Lattice gas on the square-kagome lattice, with V₁, V₂, V₃, W, ε_A and ε_B

The infinite square-kagome lattice has sites (−1,−1), (1,−1), (−1,1), (1,1) of type A and (3,0), (0,3) of type B, repeated with periods (6,0) and (0,6), with metric R² = x² + y². Each site has an occupation n = 0 or 1, and H = Σ V nᵢnⱼ + Σ W nᵢnⱼnₖ, counting each pair once, with couplings labelled by symmetry class. A particle also costs ε_A on type A and ε_B on type B. W acts on every image of the right triangle (1,−1), (−1,1), (1,1) (2/3 per site).

class | R² | example | pairs per site
1 | 4 | (−1,1) to (1,1), A–A | 2/3
2 | 5 | (1,1) to (3,0), A–B | 4/3
3 | 8 | (−1,−1) to (1,1), A–A | 1/3

Bound the least energy per site E₀ at each density θ from 0 to 1, for (V₁, V₂, V₃, W, ε_A, ε_B) = (3, 3, 1, 1, 3, 0), (5, 5, 3, 2, 0, 0), (10, −3, 2, 4, 0, 7), (10, 3, 5, −4, 4, 0) and (20, 5, 20, −10, 0, 6).

With spatial averages θ = ⟨n⟩, P = ⟨nᵢnⱼ⟩ and T = ⟨nᵢnⱼnₖ⟩, the energy per site is E = (2/3)V₁P₁ + (4/3)V₂P₂ + (1/3)V₃P₃ + (2/3)WT + (2/3)ε_A θ_A + (1/3)ε_B θ_B. An inequality that holds in every state of a small cluster can be averaged over all the cluster's symmetry images. That makes it a linear constraint on these moments in any configuration, periodic or not. Below, a, b, c, … are the values on a cluster's sites, in order, and brackets give the classes of their pairs. Coexisting domains of two structures attain the chord between their points (θ, E). Kanamori's method proves a chord to be E₀ by writing E minus the chord as a sum of nonnegative terms. Overall θ = (2θ_A + θ_B)/3.

For (3, 3, 1, 1, 3, 0), E = 2θ_A + 2P₁ + 4P₂ + (1/3)P₃ + (2/3)T. A search of periodic cells suggests these structures, with moments (θ_A, θ_B, P₁, P₂, P₃, T):
I: the empty lattice; (0, 0, 0, 0, 0, 0); θ = 0, E = 0
II: vacancies on type A and particles on type B; (0, 1, 0, 0, 0, 0); θ = 1/3, E = 0
III: particles only where x − y ≡ 2, 3 mod 6 (6-site cell); (1/4, 1, 0, 1/4, 0, 0); θ = 1/2, E = 3/2
IV: vacancies only where x − y ≡ 1, 2 mod 3 (6-site cell); (1/2, 1, 0, 1/2, 1/2, 0); θ = 2/3, E = 19/6
V: vacancies only where x − y ≡ 1 mod 3 (6-site cell); (3/4, 1, 1/2, 3/4, 1/2, 1/4); θ = 5/6, E = 35/6
VI: the full lattice; (1, 1, 1, 1, 1, 1); θ = 1, E = 9

Chord I–II is exact, as E = 2θ_A + 2P₁ + 4P₂ + (1/3)P₃ + (2/3)T ≥ 0.
On the triangle a (1,−1), b (3,0), c (1,1) [types ABA; ac in class 1; ab, bc in 2], the integer N = a+b+c has ⟨N⟩ = 2θ_A + θ_B and ⟨N²⟩ = 2θ_A + θ_B + 2P₁ + 4P₂, so (N−1)(N−2) ≥ 0 gives L₁ = 1 − 2θ_A − θ_B + P₁ + 2P₂ ≥ 0.
Chord II–III is exact, as E − (9θ − 3) = 2L₁ + (1 − θ_B) + (1/3)P₃ + (2/3)T ≥ 0.
On (3,0), (1,1) [types BA; in class 2], L₂ = ⟨(1−a)(1−b)⟩ = 1 − θ_A − θ_B + P₂ ≥ 0.
On the square a (−1,−1), b (1,−1), c (−1,1), d (1,1) [types AAAA; ab, ac, bd, cd in 1; ad, bc in 3], N = a+b+c+d has ⟨N⟩ = 4θ_A and ⟨N²⟩ = 4θ_A + 8P₁ + 4P₃, so (N−1)(N−2) ≥ 0 gives L₃ = 1 − 4θ_A + 4P₁ + 2P₃ ≥ 0.
Chord III–IV is exact, as E − (10θ − 7/2) = (4/3)L₁ + (4/3)L₂ + (1/6)L₃ + (2/3)(1 − θ_B) + (2/3)T ≥ 0.
On (−1,1), (1,1) [types AA; in class 1], L₄ = ⟨(1−a)(1−b)⟩ = 1 − 2θ_A + P₁ ≥ 0.
On (1,−1), (−1,1), (1,1) [types AAA; ac, bc in 1; ab in 3; abc in T], ⟨a(1−b)(1−c) + b(1−a)(1−c)⟩ = 2θ_A − 2P₁ − 2P₃ + 2T, so L₅ = θ_A − P₁ − P₃ + T ≥ 0.
On the sites of L₃, N = a+b+c+d has ⟨N⟩ = 4θ_A and ⟨N²⟩ = 4θ_A + 8P₁ + 4P₃, so (N−2)(N−3) ≥ 0 gives L₆ = 3 − 8θ_A + 4P₁ + 2P₃ ≥ 0.
Chord IV–V is exact, as E − (16θ − 15/2) = 4L₂ + (2/3)L₄ + (2/3)L₅ + (1/2)L₆ + (4/3)(1 − θ_B) ≥ 0.
On (−1,−1), (1,1) [types AA; in class 3], L₇ = ⟨(1−a)(1−b)⟩ = 1 − 2θ_A + P₃ ≥ 0.
Chord V–VI is exact, as E − (19θ − 10) = 4L₂ + (8/3)L₄ + (2/3)L₅ + L₇ + (7/3)(1 − θ_B) ≥ 0.

So at chemical potential μ the ground state has θ = 1/3 for 0 < μ < 9, θ = 1/2 for 9 < μ < 10, θ = 2/3 for 10 < μ < 16 and θ = 5/6 for 16 < μ < 19. A linear program at fixed θ also bounds E₀, starting from the range that the one-site moments leave each term alone (Fréchet's inequalities). The table gives its bound at the θ of II, III, IV and V as larger clusters are admitted, and the worst gap there, relative to the 113/81 by which II beats a random arrangement with the same θ, which has E = 113/81.

θ | 1/3 | 1/2 | 2/3 | 5/6 | gap
each term alone (Fréchet) | 0 | 1 | 3 | 35/6 | 36%
plus L on ≤ 3 sites | 0 | 3/2 | 3 | 35/6 | 12%
plus L on ≤ 4 sites | 0 | 3/2 | 19/6 | 35/6 | 0

For (5, 5, 3, 2, 0, 0), E = (10/3)P₁ + (20/3)P₂ + P₃ + (4/3)T. The candidates are:
I: θ = 0, E = 0
II: θ = 1/3, E = 0
VII: vacancies only at (1,−1), (−3,0), (1,1), (5,1), (−1,5), with periods (6,6), (6,−6) (12-site cell); (1/2, 3/4, 1/4, 1/4, 0, 0); θ = 7/12, E = 5/2
IV: θ = 2/3, E = 23/6
V: θ = 5/6, E = 15/2
VI: θ = 1, E = 37/3

Chord I–II is exact, as E = (10/3)P₁ + (20/3)P₂ + P₃ + (4/3)T ≥ 0.
Chord II–VII is exact, as E − (10θ − 10/3) = (10/3)L₁ + P₃ + (4/3)T ≥ 0.
Chord VII–IV is exact, as E − (16θ − 41/6) = (4/3)L₁ + 4L₂ + (1/2)L₆ + (4/3)T ≥ 0.
Chord IV–V is exact, as E − (22θ − 65/6) = (20/3)L₂ + (4/3)L₅ + (7/6)L₆ + (2/3)(1 − θ_B) ≥ 0.
Chord V–VI is exact, as E − (29θ − 50/3) = (20/3)L₂ + (14/3)L₄ + (4/3)L₅ + (7/3)L₇ + 3(1 − θ_B) ≥ 0.
So θ = 1/3 for 0 < μ < 10, θ = 7/12 for 10 < μ < 16, θ = 2/3 for 16 < μ < 22 and θ = 5/6 for 22 < μ < 29. At θ = 7/12 the linear program's bound, with Fréchet's inequalities always kept, drops from 5/2 to 13/6 without L₁. No other single L matters there.

For (10, −3, 2, 4, 0, 7), E = (7/3)θ_B + (20/3)P₁ − 4P₂ + (2/3)P₃ + (8/3)T. The candidates are:
I: θ = 0, E = 0
VIII: particles only where x + y ≡ 1 mod 3 (6-site cell); (1/4, 0, 0, 0, 0, 0); θ = 1/6, E = 0
IX: particles only where x + y ≡ 2, 3, 4 mod 12 (12-site cell); (1/4, 1/2, 0, 1/4, 0, 0); θ = 1/3, E = 1/6
IV: θ = 2/3, E = 2/3
V: θ = 5/6, E = 11/3
VI: θ = 1, E = 25/3

On the sites of L₁, (a−b+c)(a−b+c−1) ≥ 0 gives L₈ = θ_B + P₁ − 2P₂ ≥ 0.
Chord I–VIII is exact, as E = 2L₈ + (1/3)θ_B + (14/3)P₁ + (2/3)P₃ + (8/3)T ≥ 0.
Chord VIII–IX is exact, as E − (θ − 1/6) = (1/6)L₃ + 2L₈ + 4P₁ + (1/3)P₃ + (8/3)T ≥ 0.
On the sites of L₂, L₉ = ⟨b(1−a)⟩ = θ_A − P₂ ≥ 0.
Chord IX–IV is exact, as E − ((3/2)θ − 1/3) = (1/3)L₃ + (11/6)L₈ + (1/3)L₉ + (7/2)P₁ + (8/3)T ≥ 0.
Chord IV–V is exact, as E − (18θ − 34/3) = (2/3)L₄ + (8/3)L₅ + (5/3)L₆ + 2L₈ + (17/3)(1 − θ_B) ≥ 0.
Chord V–VI is exact, as E − (28θ − 59/3) = (22/3)L₄ + (8/3)L₅ + (10/3)L₇ + 2L₈ + 9(1 − θ_B) ≥ 0.
So θ = 1/6 for 0 < μ < 1, θ = 1/3 for 1 < μ < 3/2, θ = 2/3 for 3/2 < μ < 18 and θ = 5/6 for 18 < μ < 28.

For (10, 3, 5, −4, 4, 0), E = (8/3)θ_A + (20/3)P₁ + 4P₂ + (5/3)P₃ − (8/3)T. The candidates are:
I: θ = 0, E = 0
II: θ = 1/3, E = 0
III: θ = 1/2, E = 5/3
IV: θ = 2/3, E = 25/6
VI: θ = 1, E = 37/3

On (1,−1), (−1,1), (1,1) [types AAA; ac, bc in class 1; abc in T], ⟨ac(1−b) + bc(1−a)⟩ = 2P₁ − 2T, so L₁₀ = P₁ − T ≥ 0.
Chord I–II is exact, as E = (8/3)L₁₀ + (8/3)θ_A + 4P₁ + 4P₂ + (5/3)P₃ ≥ 0.
Chord II–III is exact, as E − (10θ − 10/3) = 2L₁ + (8/3)L₁₀ + (4/3)(1 − θ_B) + 2P₁ + (5/3)P₃ ≥ 0.
Chord III–IV is exact, as E − (15θ − 35/6) = (2/3)L₁ + (8/3)L₂ + (5/6)L₃ + (8/3)L₁₀ + (5/3)(1 − θ_B) ≥ 0.
On the sites of L₅, L₁₁ = ⟨(1−a)(1−b)(1−c)⟩ = 1 − 3θ_A + 2P₁ + P₃ − T ≥ 0.
Chord IV–VI is exact, as E − ((49/2)θ − 73/6) = 4L₂ + (7/3)L₄ + L₁₀ + (5/3)L₁₁ + (25/6)(1 − θ_B) ≥ 0.
So θ = 1/3 for 0 < μ < 10, θ = 1/2 for 10 < μ < 15 and θ = 2/3 for 15 < μ < 49/2. At θ = 1/2 the linear program's bound drops from 5/3 to 1 without L₁₀. No other single L matters there.

For (20, 5, 20, −10, 0, 6), E = 2θ_B + (40/3)P₁ + (20/3)P₂ + (20/3)P₃ − (20/3)T. The candidates are:
I: θ = 0, E = 0
VIII: θ = 1/6, E = 0
X: particles only where x + y ≡ 2, 4, 9 mod 12 (12-site cell); (1/4, 1/2, 0, 0, 0, 0); θ = 1/3, E = 1
III: θ = 1/2, E = 11/3
IV: θ = 2/3, E = 26/3
VI: θ = 1, E = 22

Chord I–VIII is exact, as E = (20/3)L₁₀ + 2θ_B + (20/3)P₁ + (20/3)P₂ + (20/3)P₃ ≥ 0.
Chord VIII–X is exact, as E − (6θ − 1) = L₃ + (20/3)L₁₀ + (8/3)P₁ + (20/3)P₂ + (14/3)P₃ ≥ 0.
On the square a (−1,−1), b (1,−1), c (−1,1), d (1,1) [types AAAA], add these lines, whose means follow the arrows:
  −4(a + b + c + d) → −16θ_A
  4(ab + ac + bd + cd) → 16P₁
  4(ad + bc) → 8P₃
  −3(abc + abd + acd + bcd) → −12T
Over 2⁴ states the least sum is −4, so L₁₂ = 1 − 4θ_A + 4P₁ + 2P₃ − 3T ≥ 0.
Chord X–III is exact, as E − (16θ − 13/3) = (10/3)L₁ + (7/9)L₃ + 6L₁₀ + (2/9)L₁₂ + (14/3)P₃ ≥ 0.
Chord III–IV is exact, as E − (30θ − 34/3) = (20/3)L₂ + (10/3)L₁₂ + (4/3)(1 − θ_B) + (10/3)T ≥ 0.
Chord IV–VI is exact, as E − (40θ − 18) = (20/3)L₂ + (20/3)L₁₁ + (14/3)(1 − θ_B) ≥ 0.
So θ = 1/6 for 0 < μ < 6, θ = 1/3 for 6 < μ < 16, θ = 1/2 for 16 < μ < 30 and θ = 2/3 for 30 < μ < 40. At θ = 1/2 the linear program's bound drops from 11/3 to 43/12 without L₁₂. No other single L matters there.

The searches whose results were kept took 0.4 s.